A Landau-level droplet of ten bosons at L = 24 with Gaussian repulsion: bounds from smaller clusters

Ten bosons in the plane are restricted to one Landau level, with orbitals of angular momentum 0, 1, 2, … and total angular momentum L = 24, which leaves 1,204 states. A pair of relative angular momentum m (even) has the energy V_m = (1/2)^m, as for a Gaussian potential in the lowest level. Bound the least interaction energy E.

Bounds are rounded outwards (lower ones down, upper ones up), the certificate's constant down, and the first term of each S(x) up. Gaps come from the printed numbers.

The energy is Σ V_m n_m, where n_m ≥ 0 is the mean number of pairs with that m, so conditions on the n_m bound it from below. The m of the 45 pairs sum to 10/2 times the part of L that isn't in the centre of mass, so Σ m n_m ≤ 10·24/2 = 120, a mean m ≤ 8/3. The optimum, on the convex hull of V_m, is n₂ = 30 and n₄ = 15, with V₂ = 0.25 and V₄ = 1/16, so E ≥ 30·0.25 + 15·(1/16) → 8.43.

The guiding-centre structure factor at wave number √x is a mean square. Averaged over directions, that says S(x) = 5 exp(x/2) + Σ n_m L_m(x) ≥ 0, with Laguerre's L_m. With the first term rounded up, that optimum has S(1.2) ≈ 9.12 + 30·(−0.680) + 15·(−0.546) ≈ −19.5. Imposing it at 19 points up to x = 5 gives 14.53, at n₀ ≈ 8.82, n₂ ≈ 20.47, n₄ ≈ 7.60 and n₆ ≈ 8.11 (rounded afterwards). The rounded certificate is V_m ≥ 0.6778 − 0.109 m + 0.0488 L_m(1) + 0.273 L_m(1.2) for m = 0, 2, …, 24, so E ≥ 45·0.6778 − 0.109·120 − 0.0488·8.25 − 0.273·9.12 ≥ 14.52. The unrounded certificate, which isn't printed, proves the stronger 14.53.

Clusters give another bound. Let e_k(M) be the least energy of k particles with angular momentum M. Any k of the ten have the same energy per pair as the whole, and a mean internal M ≤ 24(k − 1)/9, so the lower convex hull of e_k over all M ≤ 24 bounds that energy. Only M near the mean are listed, but the hull also takes in the others, bounded by diagonalization or by the hull for k − 1.
k = 3, mean M ≤ 16/3: for M = 1 to 10, e₃ ≥ 3, 1.875, 1.3125, 1.3125, 1.1367, 0.5093, 0.5093, 0.4545, 0.2174, 0.2174. The one internal state at M = 3 has (3 V₀ + 9 V₂)/4. The hull rests on M = 3 and 6, so E ≥ (45/3)·[(2/9)·1.3125 + (7/9)·0.5093] ≥ 10.31.
k = 4, mean M ≤ 8: for M = 3 to 13, e₄ ≥ 3.75, 3, 2.9999, 2.3179, 2.1029, 1.6146, 1.6146, 1.5104, 1.3657, 0.7952, 0.7952. The hull rests on M = 8, so E ≥ (45/6)·1.6146 ≥ 12.10.
k = 5, mean M ≤ 32/3: for M = 6 to 15, e₅ ≥ 5.1561, 4.7401, 3.9167, 3.6847, 3.2006, 3.2006, 2.661, 2.5401, 2.3853, 1.9481. The hull rests on M = 10 and 12, so E ≥ (45/10)·[(2/3)·3.2006 + (1/3)·2.661] ≥ 13.59.
k = 6, mean M ≤ 40/3: for M = 9 to 18, e₆ ≥ 6.6858, 6.0822, 5.8843, 5.1822, 5.1822, 4.6537, 4.2046, 4.024, 3.9121, 3.51. The hull rests on M = 12 and 15, so E ≥ (45/15)·[(5/9)·5.1822 + (4/9)·4.2046] ≥ 14.24.
k = 7, mean M ≤ 16: for M = 11 to 21, e₇ ≥ 9.3921, 8.694, 8.4692, 7.6646, 7.3585, 7.1983, 6.7238, 6.1281, 5.9331, 5.6498, 5.3911. The hull rests on M = 14 and 18, so E ≥ (45/21)·[(1/2)·7.6646 + (1/2)·6.1281] ≥ 14.77.
k = 8, mean M ≤ 56/3: for M = 14 to 23, e₈ ≥ 11.7302, 11.4362, 10.612, 10.4206, 9.7373, 9.4985, 8.9542, 8.4854, 8.3095, 7.9914. The hull rests on M = 18 and 21, so E ≥ (45/28)·[(7/9)·9.7373 + (2/9)·8.4854] ≥ 15.20.

From above, the best single configuration, in the orbitals 0² 3⁸ (exponents are occupations), has n₀, n₂, …, n₁₄ ≈ 13.75, 17.25, 5.25, 8.75, 0, 0, 0, 0 and, from all its unrounded n_m, E ≤ 18.53. Diagonalization gives 10.22, 19.45, 7.18, 6.55, 1.48, 0.12, 0.01, 0.0002 and E ≤ 15.64.
bound | largest matrix | E ≥ | gap/15.64 | time
pairs | 1 | 8.43 | 46% | –
pairs and S(x) | 1 | 14.53 | 7.1% | 5 ms
k = 3 | 14 | 10.31 | 34% | 10 ms
k = 4 | 39 | 12.10 | 23% | 20 ms
k = 5 | 192 | 13.59 | 13% | 50 ms
k = 6 | 532 | 14.24 | 9.0% | 0.2 s
k = 7 | 436 | 14.77 | 5.6% | 0.1 s
k = 8 | 919 | 15.20 | 2.8% | 0.6 s

For L = 21 to 26, the best of these methods, rerun at each L, put E in [16.82, 17.49], [16.27, 17.00], [15.72, 16.37], [15.20, 15.64], [14.68, 15.34], [14.15, 14.94]. So it falls strictly on reaching L = 24, where the lowest state can't be a centre-of-mass excitation.